22 electrons in a two-dimensional parabolic dot

N = 22 electrons have H = Σ½(pᵢ² + rᵢ²) + ΣV(rᵢⱼ) on ℝ², in oscillator units, with V = 0.25/r for each of 231 pair distances r. The ratio of the oscillator length to the effective Bohr radius is thus 0.25. E is the ground-state energy.

Bounds are rounded outwards (lower ones down, upper ones up), and the constants in the tangent bound in the safe direction. Gaps come from the printed numbers.

Filling shells gives 2 × 1 + 4 × 2 + 6 × 3 + 8 × 4 + 2 × 5 = 70 for V = 0, of which 69 is internal. Keeping fractions x of the internal kinetic energy and y of the trap leaves 69√(xy).

Tangent: convexity in r² gives 1/r ≥ 3/(2 × 2.75) − r²/(2 × 2.75³). Over 231 pairs that uses 22 × 0.25/2.75³ ≤ 0.26447 of the trap, so E ≥ 1 + 69√0.73553 + 86.625/2.75, at least 91.67.

Pairs: give them 0.02 of the kinetic energy and 0.28 of the trap, as 0.04p²/22 + 0.28r²/44 + 0.25/r each. Its levels are certified to be at least 0.1448 if even and 0.1451 if odd, and the Young diagram [2¹¹] allows the most even pairs, (231 − 99)/2 = 66. So E ≥ 1 + 69√(0.98 × 0.72) + 66 × 0.1448 + 165 × 0.1451 ≥ 92.45. Giving them everything, as Hall and Post do, yields 72.90.

Onsager: centre a countercharge 22 on the centre of mass, ρ = 0, with surface density ∝ √(3.55² − ρ²). In the plane its potential is at least 16.5π(1 − ρ²/25.205)/3.55, and its self-energy is 145.2π/3.55. Spreading each electron on a sphere of radius 3.55/√66 costs at most √66/3.55. As field energy is positive, ΣV + 0.28966 × ½Σρᵢ² ≥ 0.25 × (192.743 − 50.346) up to rounding, so E ≥ 1 + 69√0.71034 + 35.599, at least 94.75.

From above, average the C(10, 2) determinants of least quanta at internal frequency Ω. By relative quanta q, with 1/r in units of √(πΩ/2):
q | pairs | ⟨1/r⟩ | product
0 | 2867/128 | 1 | 22.398
1 | 949/12 | 1/2 | 39.542
2 | 1205/48 | 1/2 | 12.552
3 | 951/16 | 3/8 | 22.289
4 | 895/64 | 3/8 | 5.244
5 | 195/8 | 5/16 | 7.617
6 | 91/24 | 5/16 | 1.185
7 | 133/48 | 35/128 | 0.758
8 | 7/128 | 35/128 | 0.015
The sum is 111.600, so the energy is 1 + 34.5(Ω + 1/Ω) + 34.967√Ω, and Ω = 0.8 gives E ≤ 103.01.

Relative to the shift 103.01 − 70, the gaps are 34% for the tangent, 32% for pairs and 25% for Onsager, so 94.75 ≤ E ≤ 103.01.

For other N:
N | free | tangent point | tangent bound | radius | Onsager | Ω | upper
11 | 25 | 2.35 | 31.08 | 3.1 | 30.92 | 0.83 | 34.21
21 | 65 | 2.75 | 84.97 | 3.5 | 87.60 | 0.8 | 95.38
23 | 75 | 2.8 | 98.45 | 3.6 | 102.00 | 0.8 | 110.75
44 | 196 | 3.3 | 270.93 | 4.15 | 291.10 | 0.76 | 311.20